Which occupied and virtual blocks of T1 and T2 matter: 10 electrons in 8 orbitals of pyruvic acid with its C4–O5 bond stretched to 2.05 Å

Pyruvic acid (C₃H₄O₃, SMILES CC(=O)C(=O)O, with its heavy atoms numbered from the left), with its C4–O5 bond stretched from 1.20 to 2.05 Å. Bond lengths in Å: C2–C4 1.54; C4–O6 1.32. We keep 10 electrons in 8 localized RHF/6-31G* orbitals, and freeze the other 36. Filled in the mean field: 1 = σ(C4–O5), 2 = s(O5), 3 = σ(C2–C4), 4 = p(O5), 5 = p′(O5). Empty: 6 = π*(C4–O6), 7 = σ*(C4–O5), 8 = σ*(C2–C4).

H = Σ h_pq E_pq + ½ Σ (pq|rs)(E_pq E_rs − δ_qr E_ps), where E_pq = a_p†a_q + b_p†b_q, and a and b annihilate up and down electrons. Our bounds are for this finite model, defined by these rounded integrals, with h_pq = h_qp, (pq|rs) = (qp|rs) = (rs|pq) and all others zero. Repulsion integrals under 12 were replaced by their mean field. All energies are in millihartree.
h11 = −4181, h22 = −5770, h33 = −3591, h44 = −5087, h55 = −5080, h66 = −3175, h77 = −4917, h88 = −2573, h12 = −145, h13 = −52, h15 = 1, h17 = 547, h18 = 79, h23 = 21, h27 = 165, h34 = 8, h35 = −1, h37 = −220, h38 = 320, h48 = 105, h56 = 200, h67 = −3, h68 = −5, h78 = 7
(11|11) = 609, (11|22) = 375, (11|33) = 404, (11|44) = 369, (11|55) = 370, (11|66) = 493, (11|77) = 454, (11|88) = 405, (22|22) = 796, (22|33) = 207, (22|44) = 752, (22|55) = 750, (22|66) = 242, (22|77) = 694, (22|88) = 203, (33|33) = 720, (33|44) = 209, (33|55) = 210, (33|66) = 474, (33|77) = 270, (33|88) = 638, (44|44) = 770, (44|55) = 691, (44|66) = 242, (44|77) = 646, (44|88) = 206, (55|55) = 765, (55|66) = 246, (55|77) = 644, (55|88) = 206, (66|66) = 577, (66|77) = 319, (66|88) = 461, (77|77) = 687, (77|88) = 267, (88|88) = 622
(12|12) = 23, (13|13) = 18, (16|16) = 61, (17|17) = 117, (18|18) = 24, (24|24) = 153, (25|25) = 152, (27|27) = 129, (36|36) = 30, (37|37) = 12, (38|38) = 153, (45|45) = 38, (47|47) = 34, (57|57) = 33, (67|67) = 13, (68|68) = 27
(11|12) = 17, (11|17) = 90, (11|27) = −60, (11|38) = −94, (11|56) = 13, (11|78) = 15, (22|13) = −20, (22|17) = −161, (22|27) = 15, (22|37) = 51, (22|38) = −25, (22|48) = −22, (22|56) = −61, (33|13) = 34, (33|17) = 87, (33|18) = −39, (33|27) = −30, (33|37) = −40, (33|56) = 23, (44|13) = −18, (44|17) = −143, (44|37) = 46, (44|38) = −24, (44|48) = −22, (44|56) = −53, (55|13) = −18, (55|17) = −141, (55|37) = 46, (55|38) = −25, (55|48) = −19, (55|56) = −62, (66|13) = 22, (66|17) = 114, (66|27) = −37, (66|37) = −16, (66|38) = −109, (66|56) = 29, (66|78) = 14, (77|12) = 15, (77|13) = −16, (77|17) = −112, (77|27) = −26, (77|37) = 43, (77|38) = −46, (77|48) = −15, (77|56) = −40, (88|13) = 23, (88|17) = 91, (88|18) = −28, (88|27) = −30, (88|37) = −36, (88|38) = 13, (88|56) = 22
(12|27) = −52, (13|17) = 14, (13|18) = −17, (14|47) = −14, (15|57) = −14, (16|36) = 24, (16|67) = 27, (16|68) = −21, (17|37) = −22, (17|38) = −33, (17|56) = 28, (18|78) = 12, (23|27) = 13, (25|26) = −19, (36|68) = −27, (38|78) = −18

We want the energy E of the lowest singlet to within 0.7, using only some blocks of the three-index conditions. A block takes each factor from one class of the mean field's orbitals: occupied (o), {1,2,3,4,5}; virtual (v), {6,7,8}. The variational 2-RDM (two-electron reduced density matrix) lower bound, or bootstrap, is a semidefinite program. Its unknowns are the one- and two-body moments (expectation values), and it minimizes ⟨H⟩ under conditions that the true state meets. The moments that it finds, the minimizer, need not be those of any state. They can be taken real, and averaged over spin rotations. We start with the sum rules ⟨N⟩ = 10, ⟨E_pq N⟩ = 10⟨E_pq⟩ and ⟨S²⟩ = 0, and with ⟨O†O⟩ ≥ 0 for every O that removes two electrons (the P condition), adds two (Q) or moves one (G). At each step we try further conditions, shortlist them, and from that list keep the cheapest that meets the target, or else the cheapest that gains at least three quarters as much as the best. A new block can be a matrix of its own, or share one with other blocks, which adds the entries between them. If it joins the last matrix that we kept, we count only the rise in cost.

For orbital 1, say, α1 = a1†a1, β1 = b1†b1, α1′ = 1 − α1, n1 = E11, m1 = 2 − n1, S1 is its spin, and d1 projects on double occupation. A configuration lists the number of electrons in each orbital. The upper bound comes from a trial state, here the lowest singlet eigenvector, at −27252.48. Its main configurations, with their weights rounded down, are 22222000 61.7%, 12221110 15.8%, 22221100 15.7%, 12222010 1.6%, 22121110 1.1%, 02222020 0.89%. Numbers are computed in floating point unless they are called proved. Proved bounds are rounded outwards. Unproved energies and gains can be off by 1 in their last digit, as we round them so that they add up. Working uses the printed numbers, an expectation value given without working uses the unrounded moments, and a 0 may be a small number rounded.

Step 1. P, Q and G give −27274.37, which leaves a gap of 21.89. We show a few of the moments, rounded, in units of 10⁻³. We mostly pick ones that differ a lot from the trial state's, or that a test below depends on.
moment | meaning | trial state | minimizer
d6 | π*(C4–O6) doubly occupied | 5 | 13
m1n7 | holes in σ(C4–O5) times electrons in σ*(C4–O5) | 230 | 323
m3n6 | holes in σ(C2–C4) times electrons in π*(C4–O6) | 19 | 52
m3n8 | holes in σ(C2–C4) times electrons in σ*(C2–C4) | 26 | 44
n6n7 | electrons in π*(C4–O6) times electrons in σ*(C4–O5) | 182 | 272
E71² | a pair from σ(C4–O5) to σ*(C4–O5) | −190 | −294
E83² | a pair from σ(C2–C4) to σ*(C2–C4) | −154 | −192
Against the trial state, the minimizer changes the terms of H that move no electrons by +10.6. Among the others, it saves most on moving a pair from σ(C4–O5) to σ*(C4–O5) (−12.3), then a pair from σ(C2–C4) to σ*(C2–C4) (−5.9).
With K = n6 + n7 + n8 electrons excited, ⟨K(K − 1)⟩/⟨K⟩ would be 1 for double excitations alone. It is 0.76 in the trial state and 1.16 in the minimizer, whose excitations come in larger bunches.

To find the numbered tests, we scan thousands of simple three-index inequalities at the minimizer, and pick a few that it breaks, favouring short ones with a large estimated gain.

Erdahl's T1 condition is ⟨O†O + OO†⟩ ≥ 0 for any sum O of products of three annihilators. The three-body terms cancel.
(1) This tests the amplitude for moving an electron from σ(C4–O5) to σ(C2–C4) with the T1 operators u = a3a6b8 and v = a1a6b8, writing (u,v) for ⟨u†v + vu†⟩.
(u,u) = ⟨α3α6β8 + α3′α6′β8′⟩ = ⟨α3′ − α3′α6 − α3′β8 + α6β8⟩ = 20 − 12 − 11 + 5 = 2
(v,v) = ⟨α1α6β8 + α1′α6′β8′⟩ = ⟨α1′ − α1′α6 − α1′β8 + α6β8⟩ = 120 − 46 − 6 + 5 = 73
(u,v) = ⟨−a3†a1 + a3†a1α6 + a3†a1β8⟩ = −29 + 7 + 0 = −22
For O = 4u + v, (O,O) = 16(2) + 73 + 8(−22) = −71, which is impossible. The trial state gives 16.6.

T2 is like T1, but for products of a creator followed by two annihilators.
(2) This tests the spins and occupations of σ(C4–O5), p′(O5) and π*(C4–O6) with the T2 operators u = b6†a5a6, v = b1†a1a5 and w = b5†a1a7.
(u,u) = ⟨α5α6β6′ + α5′α6′β6⟩ = ⟨α6 − α5′α6 + α5′β6 − α6β6⟩ = 179 − 175 + 13 − 13 = 4
(v,v) = ⟨α1β1′α5 + α1′β1α5′⟩ = ⟨β1′ − α1′β1′ + α1′α5′ − β1′α5′⟩ = 120 − 37 + 41 − 74 = 50
(w,w) = ⟨α1β5′α7 + α1′β5α7′⟩ = ⟨α1′ − α1′β5′ − α1′α7 + β5′α7⟩ = 120 − 74 − 119 + 78 = 5
(u,v) = ⟨a1†b6†b1a6⟩ = −27
(u,w) = 0
(v,w) = ⟨−a7†b1†b5a5⟩ = 10
For O = 2u + v − w, (O,O) = 4(4) + 50 + 5 + 4(−27) − 4(0) − 2(10) = −57, which is impossible. The trial state gives 13.5.

A condition's cost is its number of Lagrange multipliers: one for an equation or inequality, and r(r + 1)/2 for each spin block with r rows, which makes 6304 for P, Q and G. Its least eigenvalue is that of its matrix at the current minimizer, in the moments' units, with a row for each distinct product of operators. Its gain is the rise in the bound when we add it and solve again.
condition | cost | least eigenvalue | gain
T1 on ooo | 875 | 631 | 0.00
T1 on oov | 3315 | −17 | 1.16
T1 on ovv | 1155 | −14 | 3.24
T1 on vvv | 37 | 649 | 0.00
T2 on o†oo | 9150 | −4.8 | 0.23
T2 on o†ov | 14175 | −13 | 3.36
T2 on o†vv | 1155 | 637 | 0.00
T2 on v†oo | 3315 | 625 | 0.00
T2 on v†ov | 5130 | −14 | 1.29
T2 on v†vv | 423 | −1.2 | 0.03
We keep T1 on ovv, and the gap falls to 18.65.

Step 2. The unit is now 10⁻⁴.
moment | meaning | trial state | minimizer
m1 | holes in σ(C4–O5) | 2099 | 2497
n7 | electrons in σ*(C4–O5) | 2385 | 2955
m1n8 | holes in σ(C4–O5) times electrons in σ*(C2–C4) | 50 | 233
S1·S8 | spin correlation of σ(C4–O5) and σ*(C2–C4) | 1 | 29
E71 | an electron from σ(C4–O5) to σ*(C4–O5) | −3117 | −3162
⟨K(K − 1)⟩/⟨K⟩ is 1.04, against 0.76 in the trial state.

(3) This tests the spins and occupations of σ(C4–O5) and σ*(C2–C4) with the T2 operators u = b8†b1a8, v = α8a1 and w = β8a1.
(u,u) = ⟨β1α8β8′ + β1′α8′β8⟩ = ⟨α8 − β1′α8 + β1′β8 − α8β8⟩ = 105 − 68 + 49 − 93 = −7, which is already impossible
(v,v) = ⟨α1α8 + α1′α8⟩ = ⟨α8⟩ = 105
(w,w) = ⟨α1β8 + α1′β8⟩ = ⟨β8⟩ = 105
(u,v) = ⟨−a1†b8†b1a8⟩ = 19
(u,w) = ⟨a1†b8†b1a8⟩ = −19
(v,w) = ⟨α8β8⟩ = 93
For O = 2u − v + w, (O,O) = 4(−7) + 105 + 105 − 4(19) + 4(−19) − 2(93) = −156, which is impossible. The trial state gives 65.

(4) This tests the amplitude for moving two electrons from σ(C4–O5) and σ(C2–C4) to π*(C4–O6) with the T1 operators u = b1a3a8, v = a6b6a8 and w = a7b7a8.
(u,u) = ⟨β1α3α8 + β1′α3′α8′⟩ = ⟨α8 + β1′α3′ − β1′α8 − α3′α8⟩ = 6
(v,v) = ⟨α6β6α8 + α6′β6′α8′⟩ = ⟨1 − α6 − β6 − α8 + α6β6 + α6α8 + β6α8⟩ = 6360
(w,w) = ⟨α7β7α8 + α7′β7′α8′⟩ = ⟨1 − α7 − β7 − α8 + α7β7 + α7α8 + β7α8⟩ = 7443
(u,v) = ⟨−a6†b6†b1a3⟩ = 348
(u,w) = ⟨−a7†b7†b1a3⟩ = −281
(v,w) = ⟨a7†b7†b6a6⟩ = 69
For O = 20u − v + w, (O,O) = 400(6) + 6360 + 7443 − 40(348) + 40(−281) − 2(69) = −9095, which is impossible. The trial state gives 5294.

From here on we list a block on its own only if its least eigenvalue is negative, and among the six lowest for single blocks. We try only a few shared matrices: up to five that add a block to the last matrix that we kept and, from step 3, up to two that pair new blocks of the other type, T1 or T2. Where there are more to choose from, we compare their least eigenvalues, and favour low ones. We solve with 12 conditions, and list 7.
condition | cost | least eigenvalue | gain
T1 on oov | 3315 | −32 | 0.73
T2 on o†oo | 9150 | −16 | 0.07
T2 on o†ov | 14175 | −38 | 1.05
T2 on v†ov | 5130 | −34 | 0.37
T1 on ovv and ooo in one matrix | 2825 | −85 | 1.26
T1 on ovv and oov in one matrix | 7140 | −76 | 3.54
T1 on ovv and vvv in one matrix | 412 | −79 | 0.83
We keep T1 on ovv and oov in one matrix, and the gap falls to 15.11.

Step 3. The unit is now 10⁻³.
moment | meaning | trial state | minimizer
m1 | holes in σ(C4–O5) | 210 | 244
n7 | electrons in σ*(C4–O5) | 239 | 288
m1n7 | holes in σ(C4–O5) times electrons in σ*(C4–O5) | 230 | 301
E71 | an electron from σ(C4–O5) to σ*(C4–O5) | −312 | −313
E71² | a pair from σ(C4–O5) to σ*(C4–O5) | −190 | −260
⟨K(K − 1)⟩/⟨K⟩ is 0.99, against 0.76 in the trial state.

We solve with 12 conditions, and list 7.
condition | cost | least eigenvalue | gain
T2 on o†oo | 9150 | −0.55 | 0.04
T2 on o†ov | 14175 | −1.8 | 0.13
T2 on v†ov | 5130 | −0.59 | 0.00
T1 on ovv, oov and ooo in one matrix | 6125 | −17 | 3.06
T1 on ovv, oov and vvv in one matrix | 1042 | −13 | 2.20
T2 on v†oo and v†ov in one matrix | 16545 | −11 | 0.69
T2 on o†ov and o†vv in one matrix | 23205 | −8.8 | 0.89
The last addition has cut the gain of T2 on o†ov from 1.05 to 0.13. We keep T1 on ovv, oov and ooo in one matrix, and the gap falls to 12.05.

Step 4.
moment | meaning | trial state | minimizer
m1 | holes in σ(C4–O5) | 210 | 243
n7 | electrons in σ*(C4–O5) | 239 | 284
m1n7 | holes in σ(C4–O5) times electrons in σ*(C4–O5) | 230 | 291
E71 | an electron from σ(C4–O5) to σ*(C4–O5) | −312 | −317
E71² | a pair from σ(C4–O5) to σ*(C4–O5) | −190 | −248
Against the trial state, the minimizer changes the terms of H that move no electrons by +19.9. Among the others, it saves most on moving an electron from σ(C4–O5) to σ*(C4–O5) (−12.8), then a pair from σ(C4–O5) to σ*(C4–O5) (−6.8).
⟨K(K − 1)⟩/⟨K⟩ is 0.91, against 0.76 in the trial state.

We solve with 10 conditions, and list 5.
condition | cost | least eigenvalue | gain
T2 on o†oo | 9150 | −0.67 | 0.04
T2 on o†ov | 14175 | −0.41 | 0.06
T1 on ovv, oov, ooo and vvv in one matrix | 1372 | −2.7 | 0.87
T2 on o†oo and o†ov in one matrix | 45825 | −2.6 | 0.52
T2 on o†ov and v†ov in one matrix | 36180 | −1.2 | 0.19
We keep T1 on ovv, oov, ooo and vvv in one matrix, and the gap falls to 11.18.

Step 5. The unit is now 10⁻⁴.
moment | meaning | trial state | minimizer
m1 | holes in σ(C4–O5) | 2099 | 2420
n7 | electrons in σ*(C4–O5) | 2385 | 2837
m1n7 | holes in σ(C4–O5) times electrons in σ*(C4–O5) | 2299 | 2914
E71 | an electron from σ(C4–O5) to σ*(C4–O5) | −3117 | −3151
E71² | a pair from σ(C4–O5) to σ*(C4–O5) | −1897 | −2441
⟨K(K − 1)⟩/⟨K⟩ is 0.89, against 0.76 in the trial state.

We solve with 8 conditions, and list 4.
condition | cost | least eigenvalue | gain
T2 on o†oo | 9150 | −6.1 | 0.04
T2 on o†ov | 14175 | −6.9 | 0.06
T2 on o†oo and o†ov in one matrix | 45825 | −26 | 0.50
T2 on o†ov and v†ov in one matrix | 36180 | −11 | 0.14
We keep T2 on o†oo and o†ov in one matrix, and the gap falls to 10.68.

Step 6.
moment | meaning | trial state | minimizer
m1 | holes in σ(C4–O5) | 2099 | 2428
n7 | electrons in σ*(C4–O5) | 2385 | 2829
m1n7 | holes in σ(C4–O5) times electrons in σ*(C4–O5) | 2299 | 2890
E71 | an electron from σ(C4–O5) to σ*(C4–O5) | −3117 | −3169
E71² | a pair from σ(C4–O5) to σ*(C4–O5) | −1897 | −2419
⟨K(K − 1)⟩/⟨K⟩ is 0.88, against 0.76 in the trial state.

We solve with 8 conditions, and list 4.
condition | cost | least eigenvalue | gain
T2 on o†oo, o†ov and o†vv in one matrix | 15405 | −12 | 0.17
T2 on o†oo, o†ov and v†oo in one matrix | 27690 | −42 | 0.72
T2 on o†oo, o†ov and v†ov in one matrix | 35505 | −19 | 0.71
T2 on o†oo, o†ov and v†vv in one matrix | 8973 | −5.1 | 0.17
We keep T2 on o†oo, o†ov and v†oo in one matrix, and the gap falls to 9.96.

Step 7.
moment | meaning | trial state | minimizer
m1 | holes in σ(C4–O5) | 2099 | 2404
n7 | electrons in σ*(C4–O5) | 2385 | 2809
m1n7 | holes in σ(C4–O5) times electrons in σ*(C4–O5) | 2299 | 2781
E71 | an electron from σ(C4–O5) to σ*(C4–O5) | −3117 | −3155
E71² | a pair from σ(C4–O5) to σ*(C4–O5) | −1897 | −2312
Against the trial state, the minimizer changes the terms of H that move no electrons by +18.8. Among the others, it saves most on moving an electron from σ(C4–O5) to σ*(C4–O5) (−13.0), then a pair from σ(C4–O5) to σ*(C4–O5) (−4.9).

We solve with 6 conditions, and list 3.
condition | cost | least eigenvalue | gain
T2 on o†oo, o†ov, v†oo and o†vv in one matrix | 19230 | −10 | 0.22
T2 on o†oo, o†ov, v†oo and v†ov in one matrix | 43605 | −31 | 1.89
T2 on o†oo, o†ov, v†oo and v†vv in one matrix | 11268 | −24 | 0.96
We keep T2 on o†oo, o†ov, v†oo and v†ov in one matrix, and the gap falls to 8.07.

We stop here, at our limit of seven steps.

T2′ extends T2 by letting each of its two squares add its own single annihilators, on any of the same orbitals, to O.
These seven additions cost 132912, and fall short of the target. Leaving out each matrix in turn would lose 0.87 and 3.11. For comparison, P, Q and G would leave 11.18 with all of T1 at a cost of 15792, or 4.48 with all of T2′ at a cost of 164856.

For the conditions that we kept, the Lagrange multipliers write H as a constant plus terms with nonnegative expectation values (a sum-of-squares certificate, too long to print). Rounding them and the trial state, checking in exact arithmetic and rounding the result outwards proves −27260.56 ≤ E ≤ −27252.48.
Evaluating the certificate in the trial state shows where the remaining gap is, rounded so as to add up: 0.28 in P, 0.42 in Q, 0.52 in G, 0.86 in T1 on ovv, oov, ooo and vvv in one matrix and 5.99 in T2 on o†oo, o†ov, v†oo and v†ov in one matrix.